A waveguide of width 4 with one bulge

x | 0 | 1 | 2 | 8 | 14 | 16 | 19 | 23 | 25 | 31
ceiling | 4 | 3 | 4 | 4 | 5 | 5 | 6 | 6 | 5 | 4
floor | 0 | 1 | 0 | 0 | −1 | −1 | −2 | −2 | −1 | 0

Two hard walls run straight between these heights, and level beyond them. Bound the eigenvalues λₙ of −∇² below the continuum.

Bounds are rounded outwards (lower ones down, upper ones up), and all levels with the potential V are rounded down. Gaps and percentages come from the printed numbers.

The continuum's edge is π²/16 = 0.6168503. A cross-section of width w costs at least V = π²/w², so the lowest level of −f″ + Vf is a lower bound. Trial states f(x) times the local transverse ground state instead see W = V + (π²(a² + ab + b²)/3 + (a − b)²/4)/w², where a and b are the floor's and ceiling's slopes. So every level of −f″ + Wf is an upper bound (Born–Huang).

x | w | a, b | Ww²
0 to 1 | 4 to 2 | 1, −1 | 4π²/3 + 1 = 14.16
1 to 2 | 2 to 4 | −1, 1 | 4π²/3 + 1 = 14.16
2 to 8 | 4 | 0, 0 | π² = 9.870
8 to 14 | 4 to 6 | −1/6, 1/6 | 109π²/108 + 1/36 = 9.989
14 to 16 | 6 | 0, 0 | π² = 9.870
16 to 19 | 6 to 8 | −1/3, 1/3 | 28π²/27 + 1/9 = 10.35
19 to 23 | 8 | 0, 0 | π² = 9.870
23 to 25 | 8 to 6 | 1/2, −1/2 | 13π²/12 + 1/4 = 10.94
25 to 31 | 6 to 4 | 1/6, −1/6 | 109π²/108 + 1/36 = 9.989

At the energy edge − κ², the solution that decays on the left starts with f′/f = κ. By Sturm, a level lies lower exactly if f has a node or ends with f′/f < −κ. In unit steps, integrate with each step's least V at κ = 0.64, and with its largest W at κ = 0.61. The integration carries unrounded values.

to x | w there | least V | f′/f | largest W | f′/f
1 | 2 | 0.617 | 0.640 | 3.540 | 1.768
2 | 4 | 0.617 | 0.640 | 3.540 | 1.814
3 | 4 | 0.617 | 0.640 | 0.617 | 0.820
4 | 4 | 0.617 | 0.640 | 0.617 | 0.665
5 | 4 | 0.617 | 0.640 | 0.617 | 0.626
6 | 4 | 0.617 | 0.640 | 0.617 | 0.615
7 | 4 | 0.617 | 0.640 | 0.617 | 0.611
8 | 4 | 0.617 | 0.640 | 0.617 | 0.610
9 | 13/3 | 0.526 | 0.588 | 0.624 | 0.614
10 | 14/3 | 0.453 | 0.528 | 0.532 | 0.562
11 | 5 | 0.395 | 0.471 | 0.459 | 0.499
12 | 16/3 | 0.347 | 0.417 | 0.400 | 0.438
13 | 17/3 | 0.307 | 0.366 | 0.351 | 0.380
14 | 6 | 0.274 | 0.318 | 0.311 | 0.324
15 | 6 | 0.274 | 0.292 | 0.274 | 0.268
16 | 6 | 0.274 | 0.278 | 0.274 | 0.235
17 | 20/3 | 0.222 | 0.229 | 0.287 | 0.225
18 | 22/3 | 0.184 | 0.167 | 0.233 | 0.173
19 | 8 | 0.154 | 0.097 | 0.192 | 0.102
20 | 8 | 0.154 | 0.039 | 0.154 | 0.008
21 | 8 | 0.154 | −0.015 | 0.154 | −0.085
22 | 8 | 0.154 | −0.070 | 0.154 | −0.195
23 | 8 | 0.154 | −0.133 | 0.154 | −0.361
24 | 7 | 0.154 | −0.217 | 0.223 | −0.602
25 | 6 | 0.201 | −0.284 | 0.304 | −1.327
26 | 17/3 | 0.274 | −0.303 | 0.311 | node
27 | 16/3 | 0.307 | −0.291 | 0.351 | –
28 | 5 | 0.347 | −0.218 | 0.400 | –
29 | 14/3 | 0.395 | −0.052 | 0.459 | –
30 | 13/3 | 0.453 | 0.184 | 0.532 | –
31 | 4 | 0.526 | 0.405 | 0.624 | –

The first ends above −0.64 with no node, so no level is below 0.2072. The second has a node, so λ₁ ≤ 0.2448. These and finer steps give these levels, where with V only the first is a bound:

step | levels with V | with W
1 | 0.2086, 0.3276, 0.4326, 0.5372 | 0.2327, 0.3681, 0.4753, 0.5850
1/4 | 0.2146, 0.3390, 0.4453, 0.5525 | 0.2245, 0.3546, 0.4597, 0.5682
1/32 | 0.2165, 0.3425, 0.4492, 0.5570 | 0.2223, 0.3508, 0.4555, 0.5634

Cutting off a lead 1.5 widths down with a Robin wall of coefficient κ leaves a tail that costs at least its threshold minus κ². So λₙ is at least the smaller of that and the cut region's n-th level, which finite elements bound by Lehmann–Goerisch. The same functions, with tails that decay at the rate κ, give upper bounds. Binding is the edge minus the upper bound.

n | κ | lower | upper | binding/edge | gap/binding
1 | 0.6291 | 0.220972 | 0.220973 | 64.2% | 0.00025%
2 | 0.5178 | 0.348601 | 0.348602 | 43.5% | 0.00037%
3 | 0.4041 | 0.453476 | 0.453477 | 26.5% | 0.00061%
4 | 0.2354 | 0.561423 | 0.561424 | 8.99% | 0.0018%

Neumann cuts at x = 0 and 31 leave level 5 at or above 0.6529, so exactly four levels lie below the edge. Of the binding energies of the first four, in steps of 1/32, V gives 101%, 102%, 103% and 108%, and W gives 100%, 99%, 99% and 96%.